50 spins with all-to-all anisotropic exchange: bounds from sums of squares

50 spins ½ in a fully symmetric state have ferromagnetic couplings along x and ferromagnetic ones along y, in a field (0, 0, 80). On the 51 states of S = 25, with [S_x, S_y] = iS_z,
H = −2 S_x² − 3 S_y² − 80 S_z.
Bound the lowest eigenvalue E.

Bounds are rounded outwards (lower ones down, upper ones up). Gaps and percentages come from the printed numbers, unless stated otherwise.

A coherent state along the unit vector n has ⟨S_x²⟩ = 612.5 n_x² + 12.5, so ⟨H⟩ = −1225 n_x² − 1837.5 n_y² − 2000 n_z − 62.5. At n = (0, √0.704064, 0.544), E ≤ −2444.21. At the unrounded minimum the curvatures of ⟨H⟩/S are 49.000 and 103.46, so harmonic fluctuations would lower its −2444.218 by (√103.46 − √49.000)²/4, to −2446.733 (uncertified). With m the projection on the unrounded best n, the states m = 24 and 23 lie 76.2 and 151 above m = 25, and |⟨25|H|23⟩| ≈ 19.5. Mixing m ≥ 23 gives E ≤ −2446.718, m ≥ 21 gives E ≤ −2446.867 and m ≥ 17 gives E ≤ −2446.884.

Berezin–Lieb. H is an integral over coherent-state projectors, which resolve the identity, of a function found by S_x → 26 n_x and S_x² → 26·26.5 n_x² − 13. So E is at least that function's minimum on the sphere. The function is −1378 n_x² − 2067 n_y² − 2080 n_z + 65. Adding 2067 (n² − 1) and completing squares, E ≥ 65 − 2067 − 1040²/2067 ≥ −2525.28.

Real squares. Adding 3 times the Casimir S_x² + S_y² + S_z² = 650 gives H + 1950 = S_x² + 3 S_z² − 80 S_z. Completing each square, E ≥ −1950 − 40²/3 ≥ −2483.34. Equality would need the sharp values S_x = 0 and S_z ≈ 13.3, against ΔS_x ΔS_y ≥ |⟨S_z⟩|/2 ≈ 6.65.

Complex squares are positive too, and bring in the commutators:
A = 1.0001 S_x + 0.01 iS_y, A†A = 1.00020001 S_x² + 0.0001 S_y² − 0.010001 S_z,
B = 3.0001 S_z − 39.995, B†B = 9.00060001 S_z² − 239.977999 S_z + 1599.600025.
With 3.0001 times the Casimir,
H + 1950.065 = 1.0001 S_x² + 0.0001 S_y² + 3.0001 S_z² − 80 S_z = A†A/1.0001 + B†B/3.0001 + r S_y² − 39.995²/3.0001,
where r = 0.0001 − 0.01²/1.0001 ≈ 1.0×10⁻⁸ > 0. So E ≥ −1950.065 − 39.995²/3.0001 ≥ −2483.25.

Diagonalization gives E ≤ −2446.88480, which is about 2.67 below the best coherent state's −2444.218. Gaps are shares of that 2.67. The ground state's unrounded moments give ⟨A†A/1.0001⟩ ≈ 18, ⟨B†B/3.0001⟩ ≈ 18 and ⟨r S_y²⟩ ≈ 4.4×10⁻⁶. The harmonic estimate is too high by 5.7%. The best sums of squares of polynomials of degree d in the spin give these bounds, beside the (uncertified) moments of their dual solutions. Each row has its own certificate, which isn't printed, so d = 1 can beat the rounded squares above.
d | operators | E ≥ | gap | ⟨S_x²⟩ | ⟨S_y²⟩ | ⟨S_z²⟩ | ⟨S_z⟩ | time
1 | 4 | −2483.23923 | 1362% | 0.09 | 472.21 | 177.69 | 13.33 | 20 ms
2 | 9 | −2446.91709 | 1.2% | 18.56 | 442.89 | 188.55 | 13.51 | 50 ms
3 | 16 | −2446.88541 | 0.023% | 18.39 | 442.91 | 188.70 | 13.52 | 0.2 s
4 | 25 | −2446.88482 | 0.00075% | 18.39 | 442.91 | 188.70 | 13.52 | 0.4 s
exact | – | −2446.88481 | – | 18.39 | 442.91 | 188.70 | 13.52 | –

For other spins, with the linear terms multiplied by S/25, the energy, that scale and each method's gap are below. The row S = 25 uses the figures above, and the others unrounded ones.
S | E ≤ | scale | Berezin–Lieb | real squares | d = 1 | d = 2
6 | −148.20 | 0.689 | 2969% | 1236% | 1224% | 5.2%
25/2 | −621.45 | 1.32 | 3066% | 1377% | 1370% | 3.1%
25 | −2446.88 | 2.67 | 2936% | 1365% | 1362% | 1.2%
50 | −9710.25 | 5.37 | 2874% | 1361% | 1359% | 0.55%
100 | −38686.99 | 10.8 | 2841% | 1357% | 1357% | 0.27%